Thermal magnetization of the spin-½ transverse-field Ising antiferromagnet on the kagome lattice at T = 4

The infinite kagome lattice has sites A, B and C in each cell (x,y). The bonds are A–B, A–B(−1,0), A–C, A–C(0,−1), B–C, B–C(1,−1) and their translates, where a bare letter means cell 0. Each site has Pauli matrices X, Y, Z, and H is the sum of XᵢXⱼ over bonds and −Zᵢ over sites. Bound ⟨Z₁⟩, where spin 1 is on A, in any equilibrium state at temperature T = 4 that has all of H's symmetries.

Bounds are rounded outwards (lower ones down, upper ones up), unless marked "about". Gaps come from the printed numbers.

In equilibrium no local operator a can lower the free energy, which gives the energy–entropy balance ⟨a†[H,a]⟩/T ≥ ⟨a†a⟩ ln(⟨a†a⟩/⟨aa†⟩). The right side is convex, and so at least its tangent (1 + t)⟨a†a⟩ − c⟨aa†⟩ whenever c ≥ eᵗ.

Number the nearby sites 2 = B, 3 = B(−1,0), 4 = C, 5 = C(0,−1), 6 = A(1,0), 7 = C(1,−1). Then [H, X₁] = −2iY₁ and [H, Z₁] = −2iY₁X₂ − 2iY₁X₃ − 2iY₁X₄ − 2iY₁X₅, and so on. Symmetry, with complex conjugation, reduces the averages needed below to m₁ = ⟨Z₁⟩ and m₂ = ⟨X₁X₂⟩. Each inequality is scaled to whole numbers.

For a lower bound:
a = X₂ + iY₂ has ⟨a†a⟩ = 2 − 2m₁, ⟨aa†⟩ = 2 + 2m₁ and ⟨a†[H,a]⟩ = −4 + 4m₁ − 8m₂, and with t = −1/8, c = 23/26 gives −51 + 235m₁ − 104m₂ ≥ 0.
The positive operator (1 + X₂X₄)(1 + X₁X₄) gives 1 + 3m₂ ≥ 0.
Added with weights 1, 34, these make −17 + 235m₁ − 2m₂ ≥ 0. As no m exceeds 1 in size, m₁ ≥ 3/47, about 0.064.

For an upper bound:
a = X₂ − iY₂ has ⟨a†a⟩ = 2 + 2m₁, ⟨aa†⟩ = 2 − 2m₁ and ⟨a†[H,a]⟩ = 4 + 4m₁ − 8m₂, and with t = 1, c = 11/4 gives 5 − 17m₁ − 4m₂ ≥ 0.
The positive operator (1 + X₂X₄)(1 + X₁X₄) gives 1 + 3m₂ ≥ 0.
Added with weights 3, 4, these make 19 − 51m₁ ≥ 0. So m₁ ≤ 19/51, about 0.373.

Imposing this for every a on k connected sites, at 12 equally spaced t up to ±1.1, with stationarity and positive density matrices on k + 1 sites, is a semidefinite program. Gaps are relative to the last interval's midpoint, 0.234.
k | shapes of k sites | unknown averages | m₁ ≥ | m₁ ≤ | gap | time
1 | 1 | 4 | 0.095 | 0.435 | 145% | 0.1 s
2 | 1 | 23 | 0.149 | 0.316 | 71% | 0.2 s
3 | 3 | 139 | 0.184 | 0.283 | 42% | 4 s

At k = 3, the range is [−0.850, 0.910] without the balance inequalities, [0.184, 0.496] with only the negative t, [0.152, 0.283] with only the positive t, and [0.182, 0.285] with four t up to ±0.9. Leaving out stationarity gives [0.179, 0.288]. At other temperatures, with the t spaced to suit, it is [0.058, 0.067] at T = 16, [0.107, 0.139] at T = 8, [0.290, 0.511] at T = 2 and [0.411, 0.752] at T = 1.